Certified correlations of the spin-(1, ½, ½) Heisenberg bond-alternating diamond chain

Each cell n ∈ ℤ has spins aₙ, bₙ and cₙ of lengths 1, ½ and ½ (ħ = 1), and

H = Σₙ [−aₙ·bₙ − aₙ·cₙ + 0.25 (bₙ·aₙ₊₁ + cₙ·aₙ₊₁) + 0.5 bₙ·cₙ].

Bound the mean of O = aₙ·bₙ₊₁, averaged over n, in every ground state, and then other correlations.

Bounds, including those on probabilities, are rounded outwards (lower ones down, upper ones up). Widths and probabilities come from the printed bounds.

The spectrum of O runs from −1 to 0.5. A matrix-product state of bond dimension χ = 48 has energy at most U = −1.1961 per cell. A ground state of H is a trial state for H + tΣₙO, so if that operator's energy is at least L(t), then t⟨O⟩ ≥ L(t) − U.

For t = 0.5, that operator is the sum of the translates of

K = −0.65 a₁·b₁ − 0.35 a₂·b₂ − 0.65 a₁·c₁ − 0.35 a₂·c₂ + 0.05 b₁·a₂ + 0.2 b₂·a₃ + 0.15 c₁·a₂ + 0.1 c₂·a₃ + 0.5 b₁·c₁ + 0.5 a₁·b₂.

The lowest sectors of K begin at −1.461 for total spin 0, −1.5931 for 1 and −1.480 for 2. So ⟨O⟩ ≥ (−1.594 + 1.1961)/0.5 ≥ −0.796.

For t = −0.25, take

K = −0.45 a₁·b₁ − 0.55 a₂·b₂ − 0.7 a₁·c₁ − 0.3 a₂·c₂ + 0.25 b₁·a₂ + 0.25 c₁·a₂ + 0.65 b₁·c₁ − 0.15 b₂·c₂ − 0.25 a₁·b₂.

The lowest sectors of K begin at −1.103 for total spin 1, −1.104 for 2 and −1.107 for 3. So ⟨O⟩ ≤ (−1.107 + 1.1961)/(−0.25) ≤ −0.356.

Averaged over translations, any state's density matrix on the consecutive sites a₁, b₁, c₁, a₂, b₂, c₂, a₃, b₃, c₃ (written a₁…c₃) has equal marginals on its first and last six spins. Minimizing the energy over all such matrices, at round values of t picked with hindsight from the optimization below, gives:

t | L(t) | ⟨O⟩
−0.5 | −1.128 | ≤ −0.136
−0.2 | −1.1091 | ≤ −0.435
−0.1 | −1.1560 | ≤ −0.401
0.1 | −1.2688 | ≥ −0.727
0.2 | −1.3323 | ≥ −0.681
0.5 | −1.545 | ≥ −0.698

With t optimized for each side, and shown rounded, the interval closes as follows. Each row rests on separate certificates, which are not printed. Widths are fractions of the operator's spectral range.

best cluster tried of each length, by L(0) | L(0) | best t (lower, upper) | ⟨O⟩ | width | time
a₁…c₂ | −1.262 | 1.28, −0.1895 | −0.926 to −0.384 | 36% | 0.1 s
a₁…a₃ | −1.226 | 0.446, −0.193 | −0.792 to −0.417 | 25% | 0.1 s
a₁…b₃ | −1.217 | 0.341, −0.199 | −0.709 to −0.424 | 19% | 0.3 s
a₁…c₃ | −1.210 | 0.26, −0.189 | −0.678 to −0.435 | 16% | 2 s

Without any U, a₁…c₃ allows −1 to 0.5; with U = −1.12499 (χ = 1), −0.819 to −0.102; with U = −1.161 (χ = 2), −0.766 to −0.266; with U = −1.185 (χ = 4), −0.714 to −0.381; with U = −1.1939 (χ = 8), −0.686 to −0.424.

The same method bounds other means. The last two columns, from the density matrix that gives L(0) and from the trial state, are uncertified.

operator | spectral range | proved on a₁…c₃ | width | at L(0) | trial state
aₙ·bₙ | 1.5 | 0.456 to 0.5 | 2.9% | 0.490 | 0.489
bₙ·aₙ₊₁ | 1.5 | −0.805 to −0.594 | 14% | −0.709 | −0.684
bₙ·cₙ | 1 | 0.232 to 0.25 | 1.8% | 0.250 | 0.250
cₙ·bₙ₊₁ | 1 | −0.387 to −0.203 | 18% | −0.298 | −0.284
aₙ·aₙ₊₁ | 3 | −1.263 to −1.097 | 5.5% | −1.193 | −1.135
aₙ·bₙ₊₁ | 1.5 | −0.678 to −0.435 | 16% | −0.566 | −0.524
cₙ·aₙ₊₂ | 1.5 | 0.365 to 0.5 | 9.0% | 0.490 | 0.432
cₙ·bₙ₊₂ | 1 | 0.154 to 0.25 | 9.6% | 0.244 | 0.202
aₙ·aₙ₊₂ | 3 | 0.664 to 1 | 11% | 0.975 | 0.806

These averages over n have consequences. The spins aₙ and bₙ add up to ½ with mean probability 0.0 to 3.0%. The spins bₙ and aₙ₊₁ are entangled for at least some n, as −0.594 < −0.5, the limit for separable states. The term 0.5 bₙ·cₙ has a positive mean energy, at least 0.116. The spins aₙ and aₙ₊₁ are entangled for at least some n, as −1.097 < −1.